¹¹B in the p3/2–p1/2 shell model with a surface delta force, spin 5/2

¹¹B is modelled as three protons and four neutrons outside an inert ⁴He core, in the finite basis of the orbits 0p3/2 and 0p1/2 at ε = 0 and 3 MeV. They interact only through the surface delta force −4πA δ(Ω₁₂), with all radial integrals set to 1 and A = 2.5 MeV for pairs of isospin 0 and 2 MeV for isospin 1. Bound E, the lowest of the 16 levels with spin I = 5/2.

After allowing for any numerical error, bounds are rounded outwards (lower ones down, upper ones up). Gaps come from the printed numbers.

Diagonal elements of the interaction V, in MeV:
p3/2–p3/2, J = 0…3: −4.00, −3.00, −0.80, −3.00
p3/2–p1/2, J = 1, 2: −5.00, −3.00 (T = 0) and 0, −1.60 (T = 1)
p1/2–p1/2, J = 0, 1: −2.00, −2.50
Between J = 0 pairs in p3/2, p1/2, V ≈ [−4.00, −2.83; −2.83, −2.00].

Average over all determinants of protons (p3/2)³, neutrons (p3/2)⁴. Pair counts times means of the unrounded V, isospin 0 then 1, are 7.5·(−3.000) + 13.5·(−1.333) for p3/2–p3/2. With Σε = 0, this centroid, taken without regard to spin, is −40.50.

H is the sum over 21 pairs of V + (ε₁ + ε₂)/6, whose lowest eigenvalues, with their (J, T), are at least −7.177 (1, 0), −5.702 (0, 1), −3.001 (3, 0) and −2.501 (2, 0). So E ≥ 21·(−7.177) ≥ −150.72. By Sasaki's bound one pair state holds at most (7 − 1)/2 = 3 pairs, so filling the multiplets gives E ≥ 9·(−7.177) + 9·(−5.702) + 3·(−3.001) ≥ −124.92.

Minimizing ⟨H⟩ over two-body density matrices that obey necessary conditions gives a lower bound. Coupled to good angular momentum, the matrix has 15 entries, with ⟨I²⟩ = 35/4 (which fixes the spin only on average) and ⟨T²⟩ ≥ 3/4. D, Q and G require ⟨O†O⟩ ≥ 0 for O = aa, a†a† and a†a, and T1 and T2 require ⟨O†O + OO†⟩ ≥ 0 for a†a†a† and a†a†a, in blocks labelled by the rank and isospin of O. Where a row's optimum clearly violates a block not yet imposed, one is named.
conditions | blocks, largest size | E ≥ | gap | violated eigenvalue | time
D | 6, 3 | −84.45 | 1318% | G(1, 0): −2.2 | 20 ms
DQ | 12, 3 | −58.86 | 492% | G(1, 0): −1.5 | 30 ms
DG | 14, 4 | −48.61 | 162% | Q(0, 1): −0.19 | 30 ms
DQG | 20, 4 | −48.22 | 149% | T2(3/2, 1/2): −0.18 | 40 ms
+T1 | 27, 5 | −45.86 | 73% | T2(3/2, 1/2): −0.045 | 40 ms
+T2 | 36, 17 | −45.78 | 70% | – | 90 ms
From above, diagonalization (27 states, 20 ms) gives −43.60. So −45.78 ≤ E ≤ −43.60 MeV, with the lower bound from the +T2 row, whose own certificate isn't printed. Gaps to that upper bound are shares of 3.10 MeV, the trial state's gain below the centroid.

In the trial state, the DQG certificate's squares make up its gap of 4.62 MeV (G 68%, Q 32%). Of its 8 G blocks, these matter most. Listed, from unrounded values, are the lowest eigenvalue at the DQ optimum, the MeV lost if the block is dropped, its squares' value in the trial state, and the main transitions in its leading square (where that is well determined).
block | eigenvalue | loss | value | transitions
(1, 0) | −1.48 | 5.4 | 1.27 | 65% p1/2→p3/2, 18% p1/2→p1/2, 15% p3/2→p1/2
(1, 1) | −0.37 | 0.15 | 1.70 | 41% p1/2→p3/2, 38% p3/2→p3/2, 17% p3/2→p1/2
(0, 0) | 2.18 | 0.049 | 0.16 | –

The orbits' occupations (uncertified), and the number of pairs in the fullest J = 0 isotriplet:
optimum | p3/2 | p1/2 | pairs
DQ | 5.01 | 1.99 | 6.27
DQG | 5.11 | 1.89 | 1.30
+T1 | 5.67 | 1.33 | 1.80
+T2 | 5.72 | 1.28 | 1.77
diagonalization | 5.20 | 1.80 | 1.65

The lowest level of each of these spins, with the same H, has these two lower bounds and upper bound:
I | DQG | +T2 | E ≤
1/2 | −52.04 | −49.57 | −47.11
3/2 | −50.68 | −48.46 | −46.88
5/2 | −48.22 | −45.78 | −43.60
7/2 | −44.25 | −41.30 | −40.52
9/2 | −38.73 | −34.40 | −34.04
These figures can't order I = 3/2 against I = 1/2. Above the I = 1/2 level, I = 5/2 lies at 1.33 to 5.97, I = 7/2 lies at 5.81 to 9.05 and I = 9/2 lies at 12.71 to 15.53 MeV. A mixture of the I = 3/2 and 7/2 trial states has the same ⟨I²⟩ as I = 5/2 and an energy of at most −44.23, so no further positivity condition could lift that spin's bound above that energy.